Ground state of 6 logarithmic charges on the interval (−1, 3) beside 3 fixed charges

6 classical unit charges move on the interval (−1, 3), with the pair energy −ln|x − x′|. Each also has the energy U(x) = −5 ln|x + 1| − (3/2) ln|x| − 2 ln|x − 3|, from a charge 5 fixed at −1, a charge 3/2 fixed at 0 and a charge 2 fixed at 3. Find the lowest energy E₀, and how many charges lie on each side of 0.

Bounds, including the cost of any other n, are rounded outwards (lower ones down, upper ones up). Gaps come from the printed bounds.

With the order fixed, and the number n of charges left of 0, every term is convex, so the energy lies above its tangent plane and a stationary point is that sector's minimum. Following Stieltjes, let y = Π(x − x_i). The force on x_i from the other mobile charges is y″/(2y′), and must equal U′ = −5/(x + 1) − (3/2)/x − 2/(x − 3). So (x³ − 2x² − 3x)y″ + (17x² − 32x − 9)y′ vanishes at all 6 zeros of y, and is a multiple of y. The leading power fixes the factor as 132x + λ, with λ still free.

Moving 132xy to the left leaves a tridiagonal eigenvalue problem for λ:
1 ↦ −132x
x ↦ −115x² − 32x − 9
x² ↦ −96x³ − 68x² − 24x
x³ ↦ −75x⁴ − 108x³ − 45x²
x⁴ ↦ −52x⁵ − 152x⁴ − 72x³
x⁵ ↦ −27x⁶ − 200x⁵ − 105x⁴
x⁶ ↦ −252x⁶ − 144x⁵
The leading minors of λ minus this matrix, by the three-term recursion, are
λ
λ² + 32λ − 1188
λ³ + 100λ² − 1772λ − 80784
λ⁴ + 208λ³ + 4708λ² − 410400λ − 3592512
λ⁵ + 360λ⁴ + 30924λ³ − 234784λ² − 56404512λ − 109828224
λ⁶ + 560λ⁵ + 97464λ⁴ + 4814336λ³ − 129066992λ² − 9149946624λ − 2350529280
λ⁷ + 812λ⁶ + 234696λ⁵ + 27975584λ⁴ + 963913168λ³ − 40761988416λ² − 2088836335872λ − 165321243648

The last has 7 real roots. Each gives a y with a different n, as isolating its zeros in interval arithmetic shows, so every sector is covered. Σx and E use the unrounded zeros.
λ | Σx | zeros | n | E, at least
−309.807 | −2.141 | −0.716, −0.557, −0.404, −0.263, −0.144, −0.055 | 6 | 32.9546
−232.3 | 0.73 | −0.673, −0.494, −0.327, −0.182, −0.071, 2.477 | 5 | 11.9638
−162.35 | 3.32 | −0.619, −0.417, −0.237, −0.094, 2.074, 2.613 | 4 | −4.2776
−100.167 | 5.623 | −0.551, −0.322, −0.131, 1.684, 2.262, 2.682 | 3 | −16.2741
−46.019 | 7.629 | −0.462, −0.199, 1.308, 1.893, 2.365, 2.724 | 2 | −24.4406
−0.079 | 9.33 | −0.334, 0.952, 1.518, 2.014, 2.43, 2.751 | 1 | −29.1529
38.723 | 10.768 | 0.631, 1.152, 1.646, 2.094, 2.474, 2.77 | 0 | −30.713870
Each sector attains its E, so −30.713870 ≤ E₀ ≤ −30.713869, with n = 0. Any other n costs at least 1.5 more. For n = 0, y ≈ x⁶ − 10.77x⁵ + 46.66x⁴ − 103.6x³ + 123.3x² − 73.91x + 17.18.

Cluster bounds, for comparison. Averaging over all subsets of m charges, E is 30/(m(m − 1)) times the mean energy of a subset in the weaker field tU, with t = (m − 1)/5. The same equation gives a subset's minimum. The last column is the gap per pair, relative to the unit coupling.
m | t | best positions | minimum | factor | lower bound | gap
2 | 1/5 | 0.977, 2.603 | −2.64179 | 15 | −39.627 | 59%
3 | 2/5 | 0.814, 1.879, 2.685 | −7.02874 | 5 | −35.144 | 30%
4 | 3/5 | 0.727, 1.512, 2.209, 2.727 | −13.19181 | 5/2 | −32.980 | 15%
5 | 4/5 | 0.671, 1.295, 1.877, 2.375, 2.752 | −21.09466 | 3/2 | −31.642 | 6.2%